From DG towards DQG, one inequality at a time: quintet CoO⁺, (12e, 8o)

The bond length is set to 1.62 Å. H is the Coulomb Hamiltonian of 12 electrons in the 8 natural orbitals of a ⁵A₂ CASSCF/def2-SVP solution, with 11 inner orbitals (7 a₁, 2 b₁, 2 b₂) kept full. This finite model is defined by its integrals in double precision, and its lower bounds say nothing about the continuum.

Orbitals (C2v labels; main atomic weights):
1 (a₂): Co 3dδ
2 (a₁): σ; O 2p 72%, Co 3d 24%
3 (b₁), 4 (b₂): π; O 2p 54%, Co 3d 46%
5 (b₁), 6 (b₂): π*; Co 3d 54%, O 2p 45%
7 (a₁): σ*; Co 3d 71%, O 2p 24%
8 (a₁): Co 3dδ

The determinant Φ with occupations |22221111⟩ and unpaired spins up lies at −1455.5401 hartree. E is H's lowest quintet eigenvalue, in millihartree (mEh) from there, and −E will be called the correlation energy. Starting from the DG lower bound, how much does each short violated inequality of type Q buy?

Energy bounds are rounded outwards (lower ones down, upper ones up). The gaps and percentages that follow come from the printed numbers.

⟨H⟩ is linear in the one- and two-electron density matrices (the moments), so its minimum under conditions that every state obeys is a lower bound, here certified in interval arithmetic. The minimizing moments are called the optimum. With annihilators a, occupations n = a†a and their total N, ⟨B†B⟩ ≥ 0 for any linear combination B of monomials aa (D), a†a† (Q) or a†a (G). With S_z = S = 2, the sum rules are ⟨X(N↑ − 8)⟩ = ⟨X(N↓ − 4)⟩ = ⟨XS₊⟩ = 0 for X = 1 or a†a.

Full CI (19 ⁵A₂ functions) gives a state Ψ with the leading weights |22221111⟩ 0.789, |22112211⟩ 0.091, |21122121⟩ 0.034, |21211221⟩ 0.034, |21112221⟩ 0.014, |12212112⟩ 0.0075 and occupations 1.974, 1.913, 1.844, 1.844, 1.156, 1.156, 1.098, 1.016. Another quintet lies only about 4.1 mEh higher, so an optimum may resemble a mixture of states more than Ψ. Ψ proves E ≤ −151.633 and is numerically exact, so a lower bound's gap to that is its own slack. DG gives E ≥ −170.498, a gap of 12% of the correlation energy, and DQG gives E ≥ −169.939 (12%, in 0.4 s). Each step below finds a few monomials that expose a violation in the last optimum, imposes the condition on all their combinations (a small block of its matrix), and minimizes again. Progress is given as a share of the way from DG to DQG. Moments are uncertified, and those of the DG optimum include the occupations 1.792, 1.870, 1.820, 1.820, 1.176, 1.176, 1.149, 1.198.

Step 1. The optimum violates Q on orbitals 1 [Co 3dδ], 3, 4 [π], 5, 6 [π*] and 8 [Co 3dδ]. Take B₁ = a†₅↓a†₆↓, B₂ = a†₃↓a†₄↓ and B₃ = a†₁↓a†₈↓.
rounded mean of | Ψ | DG
B₁†B₁ = (1−n₅↓)(1−n₆↓) = 1 − n₅↓ − n₆↓ + n₅↓n₆↓ | 0.793 | 0.786
B₂†B₂ = (1−n₃↓)(1−n₄↓) = 1 − n₃↓ − n₄↓ + n₃↓n₄↓ | 0.105 | 0.113
B₃†B₃ = (1−n₁↓)(1−n₈↓) = 1 − n₁↓ − n₈↓ + n₁↓n₈↓ | 0.011 | 0.020
B₁†B₂ = a₆↓a₅↓a†₃↓a†₄↓ = a†₃↓a†₄↓a₆↓a₅↓ | 0.260 | 0.274
B₁†B₃ = a₆↓a₅↓a†₁↓a†₈↓ = a†₁↓a†₈↓a₆↓a₅↓ | 0.000 | −0.006
B₂†B₃ = a₄↓a₃↓a†₁↓a†₈↓ = a†₁↓a†₈↓a₄↓a₃↓ | 0.000 | −0.039
For B = B₁ − 3B₂ − 3B₃, the last column gives ⟨B†B⟩ = 0.786 + 9×0.113 + 9×0.020 − 6×0.274 + 6×0.006 − 18×0.039 = −0.327, against 0.277 in Ψ. Then E ≥ −170.446, up by 0.052, and 9.3% of the way.

Step 2. The optimum violates Q on orbitals 2 [σ] and 7 [σ*]. For B = a†₂↓a†₇↓, B†B = (1−n₂↓)(1−n₇↓) = 1 − n₂↓ − n₇↓ + n₂↓n₇↓ has the rounded mean 0.000 in Ψ, but −0.007 in that optimum. Then E ≥ −170.317, up by 0.129, and 32% of the way.

Step 3. The optimum violates Q on orbitals 2 [σ], 4 [π], 6 [π*], 7 [σ*] and 8 [Co 3dδ]. Take B₁ = a†₆↓a†₇↓, B₂ = a†₆↓a†₈↓ and B₃ = a†₂↓a†₄↓.
rounded mean of | Ψ | after step 2
B₁†B₁ = (1−n₆↓)(1−n₇↓) = 1 − n₆↓ − n₇↓ + n₆↓n₇↓ | 0.800 | 0.773
B₂†B₂ = (1−n₆↓)(1−n₈↓) = 1 − n₆↓ − n₈↓ + n₆↓n₈↓ | 0.836 | 0.703
B₃†B₃ = (1−n₂↓)(1−n₄↓) = 1 − n₂↓ − n₄↓ + n₂↓n₄↓ | 0.048 | 0.063
B₁†B₂ = −(1 − n₆↓)a†₈↓a₇↓ | −0.009 | −0.021
B₁†B₃ = a₇↓a₆↓a†₂↓a†₄↓ = a†₂↓a†₄↓a₇↓a₆↓ | 0.156 | 0.220
B₂†B₃ = a₈↓a₆↓a†₂↓a†₄↓ = a†₂↓a†₄↓a₈↓a₆↓ | −0.011 | −0.082
For B = 2B₁ − B₂ − 7B₃, the last column gives ⟨B†B⟩ = 4×0.773 + 0.703 + 49×0.063 + 4×0.021 − 28×0.220 − 14×0.082 = −0.342, against 1.902 in Ψ. Then E ≥ −170.280, up by 0.037, and 39% of the way.

Step 4. The optimum violates Q on orbitals 2 [σ], 3 [π], 5 [π*], 7 [σ*] and 8 [Co 3dδ]. Take B₁ = a†₅↓a†₇↓, B₂ = a†₅↓a†₈↓ and B₃ = a†₂↓a†₃↓.
rounded mean of | Ψ | after step 3
B₁†B₁ = (1−n₅↓)(1−n₇↓) = 1 − n₅↓ − n₇↓ + n₅↓n₇↓ | 0.800 | 0.773
B₂†B₂ = (1−n₅↓)(1−n₈↓) = 1 − n₅↓ − n₈↓ + n₅↓n₈↓ | 0.836 | 0.707
B₃†B₃ = (1−n₂↓)(1−n₃↓) = 1 − n₂↓ − n₃↓ + n₂↓n₃↓ | 0.048 | 0.062
B₁†B₂ = −(1 − n₅↓)a†₈↓a₇↓ | 0.009 | 0.022
B₁†B₃ = a₇↓a₅↓a†₂↓a†₃↓ = a†₂↓a†₃↓a₇↓a₅↓ | −0.156 | −0.220
B₂†B₃ = a₈↓a₅↓a†₂↓a†₃↓ = a†₂↓a†₃↓a₈↓a₅↓ | −0.011 | −0.080
For B = 2B₁ + B₂ + 7B₃, the last column gives ⟨B†B⟩ = 4×0.773 + 0.707 + 49×0.062 + 4×0.022 − 28×0.220 − 14×0.080 = −0.355, against 1.902 in Ψ. Then E ≥ −170.244, up by 0.036, and 45% of the way.

Step 5. The optimum violates Q on orbitals 2 [σ], 3 [π], 5 [π*], 7 [σ*] and 8 [Co 3dδ]. Take B₁ = a†₃↓a†₈↓, B₂ = a†₃↓a†₇↓ and B₃ = a†₂↓a†₅↓.
rounded mean of | Ψ | after step 4
B₁†B₁ = (1−n₃↓)(1−n₈↓) = 1 − n₃↓ − n₈↓ + n₃↓n₈↓ | 0.1479 | 0.1138
B₂†B₂ = (1−n₃↓)(1−n₇↓) = 1 − n₃↓ − n₇↓ + n₃↓n₇↓ | 0.1020 | 0.0934
B₃†B₃ = (1−n₂↓)(1−n₅↓) = 1 − n₂↓ − n₅↓ + n₂↓n₅↓ | 0.0388 | 0.0503
B₁†B₂ = −(1 − n₃↓)a†₇↓a₈↓ | 0.0041 | −0.0163
B₁†B₃ = a₈↓a₃↓a†₂↓a†₅↓ = a†₂↓a†₅↓a₈↓a₃↓ | −0.0039 | −0.0335
B₂†B₃ = a₇↓a₃↓a†₂↓a†₅↓ = a†₂↓a†₅↓a₇↓a₃↓ | 0.0594 | 0.0690
For B = B₁ − 3B₂ + 4B₃, the last column gives ⟨B†B⟩ = 0.1138 + 9×0.0934 + 16×0.0503 + 6×0.0163 − 8×0.0335 − 24×0.0690 = −0.0670, against 0.2053 in Ψ. Then E ≥ −170.232, up by 0.012, and 48% of the way.

Step 6. The optimum violates Q on orbitals 2 [σ], 4 [π], 6 [π*], 7 [σ*] and 8 [Co 3dδ]. Take B₁ = a†₄↓a†₈↓, B₂ = a†₄↓a†₇↓ and B₃ = a†₂↓a†₆↓.
rounded mean of | Ψ | after step 5
B₁†B₁ = (1−n₄↓)(1−n₈↓) = 1 − n₄↓ − n₈↓ + n₄↓n₈↓ | 0.1479 | 0.1150
B₂†B₂ = (1−n₄↓)(1−n₇↓) = 1 − n₄↓ − n₇↓ + n₄↓n₇↓ | 0.1020 | 0.0920
B₃†B₃ = (1−n₂↓)(1−n₆↓) = 1 − n₂↓ − n₆↓ + n₂↓n₆↓ | 0.0388 | 0.0510
B₁†B₂ = −(1 − n₄↓)a†₇↓a₈↓ | −0.0041 | 0.0169
B₁†B₃ = a₈↓a₄↓a†₂↓a†₆↓ = a†₂↓a†₆↓a₈↓a₄↓ | −0.0039 | −0.0346
B₂†B₃ = a₇↓a₄↓a†₂↓a†₆↓ = a†₂↓a†₆↓a₇↓a₄↓ | −0.0594 | −0.0692
For B = B₁ + 3B₂ + 4B₃, the last column gives ⟨B†B⟩ = 0.1150 + 9×0.0920 + 16×0.0510 + 6×0.0169 − 8×0.0346 − 24×0.0692 = −0.0772, against 0.2053 in Ψ. Then E ≥ −170.216, up by 0.016, and 50% of the way.

Step 7. The optimum violates Q on orbitals 2 [σ], 4 [π], 6 [π*] and 7 [σ*]. Take B₁ = a†₄↓a†₇↓, B₂ = a†₂↓a†₄↓ and B₃ = a†₂↓a†₆↓.
rounded mean of | Ψ | after step 6
B₁†B₁ = (1−n₄↓)(1−n₇↓) = 1 − n₄↓ − n₇↓ + n₄↓n₇↓ | 0.10200 | 0.09265
B₂†B₂ = (1−n₂↓)(1−n₄↓) = 1 − n₂↓ − n₄↓ + n₂↓n₄↓ | 0.04849 | 0.07054
B₃†B₃ = (1−n₂↓)(1−n₆↓) = 1 − n₂↓ − n₆↓ + n₂↓n₆↓ | 0.03880 | 0.05350
B₁†B₂ = (1 − n₄↓)a†₂↓a₇↓ | 0.04805 | 0.02749
B₁†B₃ = a₇↓a₄↓a†₂↓a†₆↓ = a†₂↓a†₆↓a₇↓a₄↓ | −0.05943 | −0.06821
B₂†B₃ = −(1 − n₂↓)a†₆↓a₄↓ | −0.03442 | −0.03532
For B = 5B₁ + 2B₂ + 8B₃, the last column gives ⟨B†B⟩ = 25×0.09265 + 4×0.07054 + 64×0.05350 + 20×0.02749 − 80×0.06821 − 32×0.03532 = −0.01483, against 0.33232 in Ψ. Then E ≥ −170.216, with no visible gain.

Step 8. The optimum violates Q on orbitals 2 [σ], 3 [π], 5 [π*] and 7 [σ*]. Take B₁ = a†₃↓a†₇↓, B₂ = a†₂↓a†₃↓ and B₃ = a†₂↓a†₅↓.
rounded mean of | Ψ | after step 7
B₁†B₁ = (1−n₃↓)(1−n₇↓) = 1 − n₃↓ − n₇↓ + n₃↓n₇↓ | 0.10200 | 0.09280
B₂†B₂ = (1−n₂↓)(1−n₃↓) = 1 − n₂↓ − n₃↓ + n₂↓n₃↓ | 0.04849 | 0.07049
B₃†B₃ = (1−n₂↓)(1−n₅↓) = 1 − n₂↓ − n₅↓ + n₂↓n₅↓ | 0.03880 | 0.05339
B₁†B₂ = (1 − n₃↓)a†₂↓a₇↓ | 0.04805 | 0.02739
B₁†B₃ = a₇↓a₃↓a†₂↓a†₅↓ = a†₂↓a†₅↓a₇↓a₃↓ | 0.05943 | 0.06821
B₂†B₃ = −(1 − n₂↓)a†₅↓a₃↓ | 0.03442 | 0.03540
For B = 5B₁ + 2B₂ − 8B₃, the last column gives ⟨B†B⟩ = 25×0.09280 + 4×0.07049 + 64×0.05339 + 20×0.02739 − 80×0.06821 − 32×0.03540 = −0.02288, against 0.33232 in Ψ. Then E ≥ −170.215, up by 0.001, and 51% of the way.

Step 9. The optimum violates Q on orbitals 2 [σ], 3 [π], 5 [π*] and 7 [σ*]. Take B₁ = a†₃↓a†₅↓ and B₂ = a†₂↓a†₇↓.
rounded mean of | Ψ | after step 8
B₁†B₁ = (1−n₃↓)(1−n₅↓) = 1 − n₃↓ − n₅↓ + n₃↓n₅↓ | 0.013239 | 0.010512
B₂†B₂ = (1−n₂↓)(1−n₇↓) = 1 − n₂↓ − n₇↓ + n₂↓n₇↓ | 0.000335 | 0.000000
B₁†B₂ = a₅↓a₃↓a†₂↓a†₇↓ = a†₂↓a†₇↓a₅↓a₃↓ | 0.000000 | 0.000529
In the last column B₂ has a mean square of about zero, which by Cauchy–Schwarz leaves no room for such a cross term. For B = B₁ − 13B₂, ⟨B†B⟩ = 0.010512 + 169×0.000000 − 26×0.000529 = −0.003242, against 0.069854 in Ψ. Then E ≥ −170.214, up by 0.001, and 51% of the way.

Step 10. The optimum violates Q on orbitals 2 [σ], 4 [π], 6 [π*] and 7 [σ*]. Take B₁ = a†₄↓a†₆↓ and B₂ = a†₂↓a†₇↓.
rounded mean of | Ψ | after step 9
B₁†B₁ = (1−n₄↓)(1−n₆↓) = 1 − n₄↓ − n₆↓ + n₄↓n₆↓ | 0.013239 | 0.010522
B₂†B₂ = (1−n₂↓)(1−n₇↓) = 1 − n₂↓ − n₇↓ + n₂↓n₇↓ | 0.000335 | 0.000010
B₁†B₂ = a₆↓a₄↓a†₂↓a†₇↓ = a†₂↓a†₇↓a₆↓a₄↓ | 0.000000 | −0.000591
In the last column the cross term's size exceeds the Cauchy–Schwarz limit √(0.010522×0.000010) = 0.000324. For B = B₁ + 12B₂, ⟨B†B⟩ = 0.010522 + 144×0.000010 − 24×0.000591 = −0.002222, against 0.061479 in Ψ. Then E ≥ −170.214, with no visible gain.

Some later steps, taken in the same way:
step | type | the block's lowest eigenvalue | E ≥ | of the way | gap over −E
11 | Q | −0.000017 | −170.214 | 51% | 12%

At step 10, withdrawing the block of step 1, 2, 3, 4, 5, 6, 7, 8, 9 or 10 would cost 0.067, under 0.001, 0.039, 0.039, 0.005, 0.005, 0.001, 0.001, under 0.001 or under 0.001 mEh. After step 11 the search finds nothing more to add. After step 11, the whole matrix still has an eigenvalue of −0.0086 in Q.